Slowest relaxation of a stirred mixture of 3 species

N particles react by
2A ⇌ 2B, k = 9 forward, 4 back
A + B ⇌ 2B, k = 3 forward, 2 back
A + B ⇌ B + C, k = 1 forward, 2 back
A + C ⇌ B + C, k = 6 forward, 4 back
2B ⇌ B + C, k = 1 forward, 3 back
B + C ⇌ 2C, k = 2 forward, 6 back
at rates k·nn′/N, or k·n(n − 1)/N for like reactants. Bound the master equation's least nonzero decay rate Δ, over all compositions, as N → ∞.

All bounds are rounded outwards (lower ones down, upper ones up). The percentage width comes from the printed bounds.

Write dp/dt = −Hp/N. Detailed balance holds at A:B:C = 2:3:1, so H is similar to a sum of positive terms hᵢⱼ, one for each pair of particles. Two particles: H = [[18,0,0,−8,0,0], [0,4,0,−4,−2,0], [0,0,6,0,−4,0], [−18,−3,0,14,−3,0], [0,−1,−6,−2,11,−12], [0,0,0,0,−2,12]] on AA,AB,AC,BB,BC,CC. So a pair term has norm at most 28.519.

Upper bounds. The fractions obey a′ = −18a² − 4ab − 6ac + 10b² + 6bc, b′ = 18a² + 3ab + 6ac − 11b² − 3bc + 6c², c′ = ab + b² − 3bc − 6c². Near an equilibrium, linear observables are eigenfunctions up to an error of order 1/√N, so each nonzero eigenvalue x of the linearized dynamics is at least Δ. Its matrix is minus the Jacobian. For example, by composition A:B:C,
2:3:1 has [[90,−58,−6], [−87,63,−15], [−3,−5,21]]/6, x(x² − 29x + 104) = 0, so Δ ≤ (29 − 5√17)/2 ≤ 4.1923.

Lower bounds. H² sums products of pair terms that coincide (≥ 0), share one particle (T) or are disjoint (R ≥ 0). If T + tR ≥ κH for n particles and some fixed t, averaging over the n-subsets of N particles gives T + tR(n − 3)/(N − 3) ≥ κH(N − 2)/(n − 2). For large N the left side is at most H², so Δ ≥ κ/(n − 2). For n = 3, κ is the least generalized eigenvalue away from the zero mode. On the class of connected states on which H acts:
AAA,AAB,AAC,ABB,ABC,ACC,BBB,BBC,BCC,CCC: H = [[54,0,0,−8,0,0,0,0,0,0], [0,26,0,−4,−2,0,−24,0,0,0], [0,0,30,0,−4,0,0,−8,0,0], [−54,−6,0,22,−3,0,−12,−4,0,0], [0,−2,−12,−2,21,−12,0,−12,−4,0], [0,0,0,0,−2,24,0,0,−8,0], [0,−18,0,−6,0,0,42,−6,0,0], [0,0,−18,−2,−9,0,−6,36,−18,0], [0,0,0,0,−1,−12,0,−6,34,−36], [0,0,0,0,0,0,0,0,−4,36]], T = [[1944,0,0,−352,0,0,96,32,0,0], [0,608,0,−24,−64,0,−816,136,8,0], [0,0,504,16,−88,0,48,−224,112,0], [−2376,−36,72,608,−24,0,−396,−88,60,0], [0,−64,−264,−16,368,−240,120,−352,80,72], [0,0,0,0,−40,408,0,64,−320,144], [324,−612,108,−198,90,0,1230,−306,72,0], [108,102,−504,−44,−264,288,−306,988,−810,540], [0,2,84,10,20,−480,24,−270,986,−1692], [0,0,0,0,2,24,0,20,−188,936]], κ = 2.141
So Δ ≥ 2.14.

Lower bounds on Δ as n grows. Knabe's version uses only the n-particle gap ε and the pair term's norm, and the other columns are κ/(n − 2):
n | largest matrix | gap ε of H ≥ | Knabe (ε − 28.519)/(n − 2) | t = 0 | t = 1 | t = 100 | seconds
3 | 10 | 7.509 | none | 2.14 | 2.14 | 2.14 | 0.03
4 | 15 | 11.68 | none | 2.99 | 3.21 | 4.146 | 0.03
5 | 21 | 15.86 | none | 3.26 | 3.52 | 4.170 | 0.03
7 | 36 | 24.22 | none | 3.48 | 3.77 | 4.181 | 0.03
10 | 66 | 36.78 | 1.03 | 3.60 | 3.91 | 4.1861 | 0.05
15 | 136 | 57.73 | 2.247 | 3.69 | 4.01 | 4.1886 | 0.1
25 | 351 | 99.64 | 3.09 | 3.74 | 4.08 | 4.1902 | 0.7

So 4.1902 ≤ Δ ≤ 4.1923, a width of 0.050% of the upper bound. A worst state (uncertified) at n = 25, t = 100 has mean composition 32:49:19%, against 33:50:17% for the best equilibrium above.